Ground-state bootstrap of coupled anharmonic modes

On the whole of ℝ², with ħ = 1, H = ½(p_x² + p_y²) + V and
  V = x² + 0.25x⁴ + 0.5y⁴ + 0.25x²y + 2x²y².
Bound the ground energy E₀ on both sides.

Bounds, including derived ones, are rounded outwards (lower ones down, upper ones up). Widths, growth factors and percentages come from the printed numbers, and keep two significant digits.

The ground state is invariant under x → −x. The partial derivatives of V are
  V_x = x³ + 4xy² + 0.5xy + 2x
  V_y = 4x²y + 2y³ + 0.25x²
Stationarity, ⟨[H, O]⟩ = 0, gives
  O = xp_x: ⟨p_x²⟩ = ⟨x⁴⟩ + 4⟨x²y²⟩ + 0.5⟨x²y⟩ + 2⟨x²⟩
  O = yp_y: ⟨p_y²⟩ = 4⟨x²y²⟩ + 2⟨y⁴⟩ + 0.25⟨x²y⟩
  O = p_y: 4⟨x²y⟩ + 2⟨y³⟩ + 0.25⟨x²⟩ = 0
So E₀ = ⟨ε⟩, with ε = 0.75x⁴ + 6x²y² + 1.5y⁴ + 0.625x²y + 2x².

Every state has ⟨O†O⟩ ≥ 0, and the ground state also has ⟨O†[H, O]⟩ ≥ 0, as O cannot lower its energy. For O = ∂_x + W, with a polynomial W, these are ⟨P⟩ ≥ 0 and ⟨N⟩ ≥ 0, where
  P = xV_x + W² − W_x, N = ½V_xx − 2WV_x + 0.5|∇W|², and likewise in the other variables.

From below:
  O = ∂_x + 1.7x + 0.1xy: P₁ = x⁴ + 4.01x²y² + 0.84x²y + 4.89x² − 0.1y − 1.7
  O = ∂_y + 1.1y: P₂ = 4x²y² + 2y⁴ + 0.25x²y + 1.21y² − 1.1
  ε − 0.5P₁ − 0.5P₂ = 0.25x⁴ + 1.995x²y² + 0.5y⁴ + 0.08x²y − 0.445x² − 0.605y² + 0.05y + 1.4
This equals 1.17 + Σ vᵀGv, where the positive pivots of G's Gaussian elimination show that it is a sum of squares:
  v = (y², x², y, 1), G = [0.5, 0.3275, 0, −0.319; 0.3275, 0.25, −0.0243, −0.23025; 0, −0.0243, 0.033, 0.025; −0.319, −0.23025, 0.025, 0.23], pivots ≈ 0.50, 0.035, 0.016, 0.0071
  v = (xy, x), G = [1.34, 0.0643; 0.0643, 0.0155], pivots ≈ 1.3, 0.012
Hence E₀ ≥ 1.17.

From above:
  O = ∂_x + 2.4x: N₃ = −4.8x⁴ − 19.2x²y² − 2.4x²y − 8.1x² + 2y² + 0.25y + 3.88
  O = ∂_y + 2.3y: N₄ = −18.4x²y² − 9.2y⁴ − 1.15x²y + 2x² + 3y² + 2.645
  −ε − 0.21N₃ − 0.23N₄ + 0.03V_y = 0.258x⁴ + 2.264x²y² + 0.616y⁴ + 0.2635x²y + 0.06y³ − 0.7515x² − 1.11y² − 0.0525y − 1.42315
This equals −2 + Σ vᵀGv:
  v = (y², x², y, 1), G = [0.616, 0.382, 0.03, −0.57; 0.382, 0.258, 0.02175, −0.38055; 0.03, 0.02175, 0.03, −0.02625; −0.57, −0.38055, −0.02625, 0.57685], pivots ≈ 0.62, 0.021, 0.028, 0.014
  v = (xy, x), G = [1.5, 0.11; 0.11, 0.0096], pivots ≈ 1.5, 0.0015
Hence E₀ ≤ 2.

Give weight 1 to x and y and weight 2 to each momentum. Both conditions, for all O up to a total weight, and stationarity, for products of two such O, form a semidefinite program in the moments. Its least and greatest ⟨H⟩ bound E₀, and its duals are checked exactly. The width between the bounds is relative to the zero-point energy, E₀ − min V ≈ 1.48.

constraints | free moments | lower | upper | width | seconds
⟨V⟩ with position moments only | 8 | −0.0001 | none | — | 0.02
weight 2, without ⟨O†[H, O]⟩ ≥ 0 | 7 | 1.21 | none | — | 0.03
weight 2 (8 operators) | 10 | 1.21 | 1.94 | 0.49 | 0.04
weight 3 (16 operators) | 20 | 1.4804 | 1.508 | 0.019 | 0.07
weight 4 (30 operators) | 30 | 1.4824445 | 1.48277 | 2.2×10⁻⁴ | 0.2
weight 5 (50 operators) | 48 | 1.48245320 | 1.48245354 | 2.3×10⁻⁷ | 0.6

Trial states give E₀ ≤ 1.4917 (Hartree product) and E₀ ≤ 1.48245322 (44 oscillator states a variable). The bootstrap's upper bound passes the first at weight 4.

With constraints left out at weight 4, each bound's distance from the opposite end of the best interval, [1.48245320, 1.48245322], grows by the factor in brackets:

restriction | lower | upper
momenta appear in no product | 1.4768 (×650) | 1.86 (×1200)
no product of two momenta | 1.482383 (×8.1) | 1.48280 (×1.1)
no O above weight 2 mixes variables | 1.4736 (×1000) | 1.522 (×120)
⟨O†O⟩ only without momenta | 1.28 (×23000) | 1.536 (×170)
no O of weight 4 acts on x | 1.48186 (×68) | 1.500 (×55)

The same constraints bound other means. The further columns are uncertified.

mean of | certified at weight 4 | a loose optimum at weight 2, without ⟨O†[H, O]⟩ ≥ 0 | Hartree product state
y | [−0.02160, −0.02122] | −0.019 | −0.024
x² | [0.25594, 0.25618] | 0.29 | 0.25
y² | [0.31007, 0.31070] | 0.44 | 0.31
x²y² | [0.07088, 0.07113] | 0.00011 | 0.077
x⁴ | [0.19265, 0.19296] | 0.27 | 0.19
p_x² | [0.98515, 0.98547] | 0.85 | 0.99

The covariance of x² and y² is in [−0.00872, −0.00822], so they are anticorrelated. O = x − 0.03xy − 0.02x³ − 0.1xy² has zero mean, ⟨O[H, O]⟩ ≤ 0.458 and ⟨O²⟩ ≥ 0.2353, so E₁ − E₀ ≤ 1.947 (diagonalization gives 1.601). A Gaussian with variances 0.25 and 0.3, centred at (0, −0.02), gives E₀ ≤ 1.4979, above the best upper bound by 1.0% of the zero-point energy.